Slowest relaxation of collisions that conserve two charges

N particles react by
A + C ⇌ 2B, k = 3 forward, 1 back
A + D ⇌ B + C, k = 9 forward, 2 back
A + F ⇌ B + E, k = 3 forward, 1 back
B + D ⇌ 2C, k = 3 forward, 2 back
B + F ⇌ C + E, k = 1 forward, 1 back
C + F ⇌ D + E, k = 2 forward, 3 back
at rates k·nn′/N, or k·n(n − 1)/N for like reactants. Bound the master equation's least nonzero decay rate Δ, over all compositions, as N → ∞.

All bounds are rounded outwards (lower ones down, upper ones up). The percentage width comes from the printed bounds.

Write dp/dt = −Hp/N. Detailed balance holds at A:B:C:D:E:F = 1:3:3:2:1:1, so H is similar to a sum of positive terms hᵢⱼ, one for each pair of particles. It conserves n(B) + 2n(C) + 3n(D) − n(E) and n(B) + 2n(C) + 3n(D) + n(F). Two particles: H = [[3,−2], [−3,2]] on AC,BB; H = [[9,−2], [−9,2]] on AD,BC; H = [[3,−1], [−3,1]] on AF,BE; H = [[3,−4], [−3,4]] on BD,CC; H = [[1,−1], [−1,1]] on BF,CE; H = [[2,−3], [−2,3]] on CF,DE; and H = 0 on any other pair. So a pair term has norm 11.

Upper bounds. The fractions obey a′ = −3ac − 9ad − 3af + b² + 2bc + be, b′ = 6ac + 9ad + 3af − 2b² − 2bc − 3bd − be − bf + 2c² + ce, c′ = −3ac + 9ad + b² − 2bc + 6bd + bf − 4c² − ce − 2cf + 3de, d′ = −9ad + 2bc − 3bd + 2c² + 2cf − 3de, e′ = 3af − be + bf − ce + 2cf − 3de, f′ = −3af + be − bf + ce − 2cf + 3de. Near an equilibrium, linear observables are eigenfunctions up to an error of order 1/√N, so each nonzero eigenvalue x of the linearized dynamics is at least Δ. Among the species present, its matrix is minus the Jacobian. For absent species it is instead minus the rate matrix of one such particle in that background, which counts as lost when a reaction leaves two of them. A search for equilibria with low x gave these examples. By composition A:B:C:D:E:F,
0:0:0:0:1:0 has [[0,0,0,0,0,0], [0,1,0,0,0,0], [0,0,1,0,0,0], [0,0,0,3,0,0], [0,0,0,0,0,0], [0,0,0,0,0,0]], x³(x − 1)²(x − 3) = 0, so Δ ≤ 1.
0:0:0:0:0:1 has [[3,0,0,0,0,0], [0,1,0,0,0,0], [0,0,2,0,0,0], [0,0,0,0,0,0], [0,0,0,0,0,0], [0,0,0,0,0,0]], x³(x − 1)(x − 2)(x − 3) = 0, so Δ ≤ 1.
1:0:0:0:6:0 has [[0,0,0,0,0,0], [0,6,0,0,0,−3], [0,0,9,0,0,0], [0,0,0,27,0,0], [0,0,0,0,0,0], [0,−6,0,0,0,3]]/7, x³(7x − 9)²(7x − 27) = 0, so Δ ≤ 9/7.
0:0:0:1:0:3 has [[18,0,0,0,0,0], [0,6,0,0,0,0], [0,0,6,0,−3,0], [0,0,0,0,0,0], [0,0,−6,0,3,0], [0,0,0,0,0,0]]/4, x³(2x − 3)(4x − 9)(2x − 9) = 0, so Δ ≤ 3/2.
0:0:0:0:4:3 has [[9,−4,0,0,0,0], [−9,7,−4,0,0,0], [0,−3,10,−12,0,0], [0,0,−6,12,0,0], [0,0,0,0,0,0], [0,0,0,0,0,0]]/7, x³(343x³ − 1862x² + 2905x − 1110) = 0, so Δ ≤ 0.5661.
32:24:6:1:192:48 has [[57,−84,16,96,−8,32], [−63,117,−120,−72,6,−24], [3,−30,160,−336,1,−4], [3,−3,−56,312,1,−4], [−48,48,32,192,11,−44], [48,−48,−32,−192,−11,44]]/101, x³(1030301x³ − 7150901x² + 14292207x − 8181567) = 0, so Δ ≤ 1.004.

Lower bounds. H² sums products of pair terms that coincide (≥ 0), share one particle (T) or are disjoint (R ≥ 0). If T + tR ≥ κH for n particles and some fixed t, averaging over the n-subsets of N particles gives T + tR(n − 3)/(N − 3) ≥ κH(N − 2)/(n − 2). For large N the left side is at most H², so Δ ≥ κ/(n − 2). For n = 3, κ is the least generalized eigenvalue away from the zero mode. On the worst classes of connected states on which H acts, leaving out repeated spectra:
AAC,ABB: H = [[6,−2], [−6,2]], T = [[18,−6], [−18,6]], κ = 3
AAD,ABC,BBB: H = [[18,−2,0], [−18,5,−6], [0,−3,6]], T = [[162,−24,12], [−216,42,−36], [54,−18,24]], (κ − 3)(κ − 10) = 0, κ = 3
ABD,ACC,BBC: H = [[12,−4,−4], [−3,10,−2], [−9,−6,6]], T = [[72,−36,−20], [−27,66,−10], [−45,−30,30]], (κ − 5)(κ − 7) = 0, κ = 5
ABF,ACE,BBE: H = [[4,−1,−2], [−1,4,−2], [−3,−3,4]], T = [[9,0,−6], [0,6,−4], [−9,−6,10]], 5κ² − 20κ + 18 = 0, κ = (10 − √10)/5
ACD,BBD,BCC: H = [[12,−2,−4], [−3,8,−4], [−9,−6,8]], T = [[72,−6,−28], [−9,42,−24], [−63,−36,52]], (κ − 5)(5κ − 33) = 0, κ = 5
ACF,ADE,BBF,BCE: H = [[8,−3,−2,−1], [−2,12,0,−2], [−3,0,4,−1], [−3,−9,−2,4]], T = [[42,−36,−12,0], [−24,54,8,−8], [−18,18,10,−3], [0,−36,−6,11]], 4κ³ − 42κ² + 118κ − 93 = 0, κ = 1.365
ADF,BCF,BDE,CCE: H = [[12,−2,−1,0], [−9,5,−3,−2], [−3,−2,7,−4], [0,−1,−3,6]], T = [[54,−10,−9,8], [−45,17,−6,−6], [−27,−4,30,−20], [18,−3,−15,18]], 19κ³ − 201κ² + 639κ − 597 = 0, κ = 1.686
AEF,BEE: H = [[3,−2], [−3,2]], T = [[3,−2], [−3,2]], κ = 1
AFF,BEF,CEE: H = [[6,−1,0], [−6,2,−2], [0,−1,2]], T = [[18,−4,2], [−24,6,−4], [6,−2,2]], κ² − 4κ + 2 = 0, κ = 2 − √2
BDF,CCF,CDE: H = [[4,−4,−1], [−3,8,−3], [−1,−4,4]], T = [[6,−16,6], [−12,40,−18], [6,−24,12]], 5κ² − 28κ + 12 = 0, κ = (14 − 2√34)/5
BFF,CEF,DEE: H = [[2,−1,0], [−2,3,−6], [0,−2,6]], T = [[2,−3,6], [−6,11,−24], [4,−8,18]], κ² − 4κ + 1 = 0, κ = 2 − √3
CFF,DEF: H = [[4,−3], [−4,3]], T = [[8,−6], [−8,6]], κ = 2
So Δ ≥ 0.267.
For n = 4, t = 1, κ is the least generalized eigenvalue away from the zero mode. On the worst classes of connected states on which H acts, leaving out repeated spectra:
AEFF,BEEF,CEEE: H = [[6,−2,0], [−6,3,−3], [0,−1,3]], T + R = [[24,−10,6], [−30,14,−12], [6,−4,6]], κ² − 6κ + 6 = 0, κ = 3 − √3
AFFF,BEFF,CEEF,DEEE: H = [[9,−1,0,0], [−9,3,−2,0], [0,−2,4,−9], [0,0,−2,9]], T + R = [[54,−8,2,0], [−72,14,−10,18], [18,−10,24,−72], [0,4,−16,54]], (κ − 6)(κ² − 8κ + 6) = 0, κ = 4 − √10
BDFF,CCFF,CDEF,DDEE: H = [[5,−4,−1,0], [−3,12,−3,0], [−2,−8,6,−12], [0,0,−2,12]], T + R = [[14,−32,3,12], [−24,112,−36,36], [6,−96,59,−156], [4,16,−26,108]], 6κ³ − 121κ² + 655κ − 664 = 0, κ = 1.310
BFFF,CEFF,DEEF: H = [[3,−1,0], [−3,5,−6], [0,−4,6]], T + R = [[6,−6,6], [−18,30,−36], [12,−24,30]], (κ − 1)(κ − 6) = 0, κ = 1
So Δ ≥ 0.418.

Lower bounds on Δ as n grows. Knabe's version uses only the n-particle gap ε and the pair term's norm, and the other columns are κ/(n − 2):
n | largest matrix | gap ε of H ≥ | Knabe (ε − 11)/(n − 2) | t = 0 | t = 1 | t = 100 | seconds
3 | 4 | 2.627 | none | 0.267 | 0.267 | 0.267 | 0.1
4 | 6 | 3.193 | none | 0.418 | 0.418 | 0.418 | 0.2
5 | 9 | 3.803 | none | 0.464 | 0.464 | 0.464 | 0.3
7 | 18 | 4.955 | none | 0.503 | 0.503 | 0.503 | 0.7
10 | 40 | 6.633 | none | 0.521 | 0.521 | 0.521 | 2

So 0.521 ≤ Δ ≤ 0.5661, a width of 8.0% of the upper bound. A worst state (uncertified) at n = 10, t = 100 has mean composition 2:3:2:3:45:45%, against 0:0:0:0:57:43% for the best equilibrium above.